Umbrella motion of the nitrate ion

Let x measure the pyramidal distortion at N in the nitrate ion (SMILES O=[N+]([O-])[O-]), as mass-weighted distance from planarity along a relaxed path, in units of 0.99 √u Å. In cm⁻¹, on the whole line,

H = −17.2 d²/dx² + V, V = 10380x² − 150x⁴ + 10x⁶.

V was fitted to MP2/def2-TZVPPD energies for |x| ≤ 1.3 (rms error 8 cm⁻¹); the rounded numbers define H. Bound the lowest even and odd levels, E₀ and E₁, and their difference δ. All claims are about this model, not about experiment.

Bounds, including derived ones and any figure marked "at most", are rounded outwards (lower ones down, upper ones up). Widths, ratios and the percentage come from the printed numbers.

V has a single minimum, at x = 0, with harmonic quantum 845.1. A tangent to V as a function of x² is an oscillator that lies under it:

V ≈ −0.11 + 9817.52x² + (0.002 + 10x²)(x² − 7.5001)².

Dropping the last term gives E₀ ≥ 410.8, from −0.11 + √(17.2·9817.52). That falls short of the best upper bound below by 2.7% of the zero-point energy, 422.3. The tangent at x² = 7.501 gives E₁ ≥ 1231.6, from −1.13 + 3√(17.2·9817.65).

Bazley and Fox keep part of what was dropped: R² ≥ RPR for any projector P. For that take

V = −115.52 + 9832.8x² + (2 + 10x²)(x² − 7.6)².

Its oscillator has states |n⟩ at −115.52 + 411.247(2n + 1), and R = x² − 7.6 has ⟨n|R|n⟩ = 0.02091(2n + 1) − 7.6 and ⟨n + 2|R|n⟩ = 0.02091√((n + 1)(n + 2)). The rest of V is 2R² + 10(xR)². With P on the first N states of a given parity (in the last square, on x times those), only finitely many levels move. For N = 1, R|0⟩ = −7.579|0⟩ + 0.02957|2⟩ and xR|1⟩ = −1.09|0⟩ − 1.529|2⟩ + 0.01481|4⟩, so the even block is

[422.5, 16.2, −0.2; 16.2, 1964.1, −0.2; −0.2, −0.2, 3585.7],

with lowest eigenvalue at least 422.3; the first unmoved even level is 5231. The smaller of the two bounds E₀, and is already above the tangent bound. Upper ends in the table are Ritz values in the same N + 2 states.

N | E₀ | E₁ | δ | width/final δ | time
1 | [422.321, 422.350] | [1266.586, 1266.681] | [844.23, 844.36] | 0.00015 | 8 ms
2 | [422.349852, 422.349867] | [1266.680847, 1266.680923] | [844.33098, 844.33108] | 1.2×10⁻⁷ | 8 ms
3 | [422.349866270, 422.349866283] | [1266.68092268, 1266.68092278] | [844.33105, 844.33106] | 1.2×10⁻⁸ | 9 ms
4 | [422.349866281, 422.349866283] | [1266.68092277, 1266.68092278] | [844.33105, 844.33106] | 1.2×10⁻⁸ | 8 ms

The two brackets separate at N = 1. At N = 2 the lower bound on E₀ is off by at most 1.5×10⁻⁵ and the upper one by at most 7.2×10⁻⁷. The last row also gives E₂ in [2110.2788, 2110.2789] and E₃ in [2953.1519, 2953.1520]. So the fundamental of the nitrate ion is 0.9991 times the harmonic one, and the next spacing, in [843.59787, 843.59798], is provably smaller than δ.

With the same V and other masses, and R chosen afresh for each:

change | kinetic coefficient | N | E₀ | δ | lower end/844.33105
half the mass | 34.4 | 4 | [597.185, 597.186] | [1193.6, 1193.7] | 1.41
a quarter of the mass | 68.8 | 4 | [844.333, 844.334] | [1687.2, 1687.3] | 2.00

Gaps and ratios use the printed bounds unless stated. Intermediate decimals and uncertified values are each rounded from full precision. The final bounds are the row N = 4, and the worked block is the row N = 1.